Gap of a valence-bond solid of spin 1

An infinite chain repeats the sites A, B, C, of spins 1, 1, 1. H = Σhᵢ has P(2) on AB, P(2) on BC and 3P(2) on CA, where P(J) projects two neighbours on total spin J. Bound the bulk gap Δ.

All bounds are rounded outwards (lower ones down, upper ones up). The percentage width comes from the printed bounds, as does the percentage after “at least”, which is rounded down.

The ground state Ω has n = 1, 1, 1 spin-½ singlets on AB, BC, CA, which caps J at 1, 1, 1, and is unique by the AKLT argument. With x = Sᵢ·Sᵢ₊₁:
AB, BC: J = 0, 1, 2 has x = −2, −1, 1, so h = (x + 2)(x + 1)/6
CA: J = 0, 1, 2 has x = −2, −1, 1, so h = (x + 2)(x + 1)/2

Upper bounds. The single mode ΣuᵢSᵢᶻΩ is orthogonal to Ω. Sᵢᶻ raises a bond's total spin J by at most 1, so the bond costs K|uᵢ − uᵢ₊₁|², with K the product of the top J's probability, the mean squared matrix element and the first penalty. Correlations are ⟨SᵢᶻSⱼᶻ⟩ = (Sᵢ+1)(Sⱼ+1)/3 times −n/(n+2) for each bond between.
bond | J: probability | squared element | K | −n/(n+2)
AB | 0: 1/3, 1: 2/3 | 1 → 2: 5/18 | 5/27 | −1/3
BC | 0: 1/3, 1: 2/3 | 1 → 2: 5/18 | 5/27 | −1/3
CA | 0: 1/3, 1: 2/3 | 1 → 2: 5/18 | 5/9 | −1/3
For uᵢ = (−1)ⁱ a cell has energy 100/27 and squared norm 6, so Δ ≤ 50/81. Multiplying uᵢ by 1, 6, 1 on A, B, C changes these to 550/27 and 588/13, so Δ ≤ 0.451. Optimizing a plane wave that alters Ω's matrix-product tensors on 1, 2, 3, 4, 5 sites (6, 18, 48, 132, 366 parameters, 0.5 s) gives Δ ≤ 0.450, 0.4329, 0.43181, 0.43172, 0.43171 at a phase per cell of π. On 4 sites, waves with Sᶻ = 0, 1, 2 give 0.43172, 0.43172, 0.984.

On three sites the penalized spins of the two bonds overlap by 6j symbols. The lowest sectors of h₁ + h₂ with several states in which both bonds can be penalized:
sites | total spin | bond spins | overlaps | least nonzero level
ABC | 1 | 2 × 2 | [[1/6]] | 5/6
ABC | 2 | 2 × 2 | [[1/2]] | 1/2
BCA | 1 | 2 × 2 | [[1/6]] | 12E² − 48E + 35 = 0, E = (12 − √39)/6
BCA | 2 | 2 × 2 | [[1/2]] | 4E² − 16E + 9 = 0, E = (4 − √7)/2
CAB has the same least levels as BCA.
Over all sectors, listed or not, the nonzero levels are at least 1/2 on ABC; 0.6771 on BCA and CAB. As H² ≥ Σ(hᵢ + hᵢ₊₁)² − Σhᵢ², and h² is at most its largest weight times h, H² ≥ γH holds with γ, set by CA, equal to 0.6771 + 0.6771 − 3, which is not positive.

Lower bounds. Let εₘ be the least nonzero level of m consecutive terms with open ends. Terms more than 1 apart commute, so their products are ≥ 0, and ‖h‖ ≤ 3. Squaring the block and adding its translates, as Knabe did, then gives Δ ≥ (mεₘ − 3)/(m − 1). Gosset and Mozgunov's weights j(m + 1 − j) on the terms give (ε₇ − 1/4) at m = 7. More flexibly, a semidefinite program makes Σᵢⱼhᵢhⱼ/(m − |i − j|) − γΣhᵢ/m + Y⊗1 − 1⊗Y ≥ 0 on the block, where Y acts on the excited states of m − 1 terms, within each total spin. Over all translates Y cancels and only distant products are missing, so H² ≥ γH and Δ ≥ γ.
m | largest matrix | εₘ ≥ | its total spin and sites | Knabe | Gosset–Mozgunov | unknowns in Y | γ | seconds
2 | 3 | 1/2 | 2, ABC | none | none | 3 | none | 0.03
3 | 6 | 0.5092 | 2, ABCA | none | none | 21 | 0.368 | 0.1
4 | 15 | 0.4910 | 2, ABCAB | none | none | 138 | 0.4254 | 0.2
5 | 40 | 0.4627 | 2, ABCABC | none | 0.0373 | 918 | 0.43111 | 0.9
6 | 105 | 0.4639 | 2, ABCABCA | none | 0.147 | 6378 | 0.43151 | 47
7 | 280 | 0.4596 | 2, ABCABCAB | 0.0362 | 0.2096 | – | not run | 0.5

What mattered at m = 5. Each version of that inequality is limited by a worst block state (uncertified), whose products at distance 0, 1, … add up to about the best γ, in units of its energy. With Y = 0 it has 14, 32, 8, 32, 14% of its energy on successive terms, whereas Y forces equal shares, on average over where the block starts.
version | % of its energy in the leading parts of h | products by distance | γ
Y = 0 | AB(2): 46, BC(2): 46, CA(2): 8 | 1.159, −0.907, 0.057, 0.002, 0.0001 | 0.309
no products beyond distance 1 | AB(2): 43, BC(2): 43, CA(2): 14 | 1.287, −0.981 | 0.306
full | AB(2): 45, BC(2): 45, CA(2): 10 | 1.193, −0.812, 0.049, 0.002, 0.0002 | 0.43111

So 0.43151 ≤ Δ ≤ 0.43171, a width of 0.046% of the upper bound. The bound from the best explicit u above is too high by at least 4.4%.